From density inequalities to an energy bound: Nb¹⁰⁺

Nb¹⁰⁺ (gallium-like niobium) has 31 electrons and a fixed nucleus, with H = Σᵢ(−½∇ᵢ² − 41/rᵢ) + W (continuum, nonrelativistic, atomic units), where W sums 1/rᵢⱼ over 465 pairs. A state with density ρ has kinetic energy T ≥ K∫ρ^(5/3) with K = 2.235 (Lieb–Thirring, with Frank, Hundertmark, Jex and Nam's constant), and ⟨W⟩ ≥ D(ρ) − C∫ρ^(4/3) with C = 1.68 (Lieb–Oxford), where D is the Hartree energy. Use them to bound Nb¹⁰⁺'s lowest energy E.

Bounds are rounded outwards (lower ones down, upper ones up). Gaps and percentages come from the printed numbers.

The Hartree–Fock determinant [Ar] 3d¹⁰ 4s² 4p ²P° gives E ≤ −3723. It has T = 3723 against K∫ρ^(5/3) = 2734, and a repulsion 110 below its Hartree energy against the allowance C∫ρ^(4/3) = 236 (ρ spherically averaged). So Lieb–Thirring gives away 989, or 27% of T, and Lieb–Oxford 126.

Without W, Lieb–Thirring gives E ≥ −1.471 × 41² × 31^(1/3) ≥ −7768, where the exact shells give −41²(2/2 + 8/8 + 18/18 + 3/32) ≥ −5201. To keep W, use D(ρ) ≥ ∫Vρ − D(σ), which drops D(ρ − σ) ≥ 0. Here σ is a sum of Gaussians of charges q and radii a, with the potential V = Σq erf(r/a)/r. Then E ≥ 31μ − D(σ) + ∫min[Kρ^(5/3) − Cρ^(4/3) − (41/r − V + μ)ρ], minimized over ρ at each point. With (q, a) = (0.53, 0.0087), (3.1, 0.041), (9.9, 0.13), (17.5, 0.37) and μ = −11, E ≥ −6004. That is still 803 below the bare shells.

Instead, apply Lieb–Thirring only to a share ε of T, just to tame the concave term, and keep the rest exact. As f(ρ) = εKρ^(5/3) − Cρ^(4/3) ≥ −C²ρ/(4εK), that costs about εT + 31C²/(4εK) = 3723ε + 9.79/ε, which suggests ε ≈ 0.051. The full bound is best at ε = 0.05, which leaves 31 electrons in h = −0.475∇² − 41/r + V − C²/(0.2K), a shift of about 6.31. Then (q, a) = (1.4, 0.022), (6.4, 0.096), (17.6, 0.33), (5.6, 0.77) gives D(σ) ≤ 1349.38 (the unrounded sum of self-energies near 35.5, 170, 374, 16.2 and cross terms near 103, 84.1, 11.5, 370, 52.1, 133) and, per electron, the lower bounds 1s² −708.71, 2s² −106.61, 2p⁶ −98.45, 3s² −27.32, 3p⁶ −24.34, 3d¹⁰ −18.98, 4s² −13.66, 4p −12.75, so E ≥ −2651.89 − 1349.38 ≥ −4002.

A better line under f is a tangent to its convex envelope g, taken at the local value of σ: f(ρ) ≥ g(σ) + g′(σ)(ρ − σ). For ε = 0.07, g = f above ρ = (C/(2εK))³ = 155, where the determinant has about 8.2 electrons. Now h = −0.465∇² − 41/r + V + g′(σ), with (q, a) = (0.18, 0.011), (1.3, 0.026), (6.5, 0.099), (17.8, 0.33), (5.2, 0.78). The tables give its terms at a few radii (adding V's parts as rounded), and then its filled levels beside the unscreened ones.

r | σ | V | g′(σ)
0.02 | 9490 | 9 + 47 + 73 + 61 + 8 = 198 | 69.5
0.05 | 1350 | 4 + 26 + 68 + 60 + 8 = 166 | 7.09
0.1 | 517 | 2 + 13 + 55 + 59 + 7 = 136 | −1.18
0.2 | 83.8 | 0.9 + 6.5 + 32.4 + 54.2 + 7.4 = 101.4 | −4.51
0.5 | 10.3 | 0.4 + 2.6 + 13.0 + 34.5 + 6.6 = 57.1 | −4.51
1 | 0.389 | 0.2 + 1.3 + 6.5 + 17.8 + 4.8 = 30.6 | −4.51
2 | 0.00275 | 0.09 + 0.65 + 3.25 + 8.90 + 2.60 = 15.49 | −4.51

subshell | electrons | −41²/(1.86n²) | determinant's orbital energy | level ≥
1s | 2 | −904 | −692 | −673.79
2s | 2 | −226 | −104 | −102.78
2p | 6 | −226 | −95.7 | −96.05
3s | 2 | −100 | −23.9 | −25.35
3p | 6 | −100 | −20.7 | −22.65
3d | 10 | −100 | −15.0 | −17.55
4s | 2 | −56.5 | −8.09 | −11.92
4p | 1 | −56.5 | −7.23 | −11.05

With D(σ) ≤ 1361.70 (the unrounded sum of self-energies near 1.18, 25.9, 170, 383, 13.8 and cross terms near 9.35, 13.3, 10.9, 1.35, 93.2, 78.9, 9.77, 379, 48.5, 123) and ∫[σg′(σ) − g(σ)] ≤ 68.09, E ≥ −2526.43 − 1361.70 − 68.09 ≥ −3957. Other shares, with σ refitted, give:

ε | constant shift: E ≥ | tangent: E ≥ | gain
0.02 | −4179 | −4177 | 2
0.04 | −4011 | −3992 | 19
0.1 | −4115 | −3971 | 144
0.3 | −5198 | −4193 | 1005

Evaluating each step in the determinant splits the gap (uncertified):

step | constant, ε = 0.05 | tangent, ε = 0.07
Lieb–Oxford | 126 | 126
Lieb–Thirring on εT | 49 | 69
replacing f by a line | 97 | 34
D(ρ − σ) | 1 | 1
the rest (orbital relaxation, mesh and rounding) | 6 | 4

The pointwise, constant and tangent bounds miss the determinant by 61%, 7.5% and 6.3% of its energy. In the last, Lieb–Oxford causes 54% of the gap. The bound −3957 closes 84% of the bare shells' gap. Onsager's smearing, which needs no share of T, gives the best bound, E ≥ −3826. The pointwise, constant and tangent bounds took 0.3, 0.6 and 5 seconds, but the constant one started from the σ of Onsager's bound, which took 3.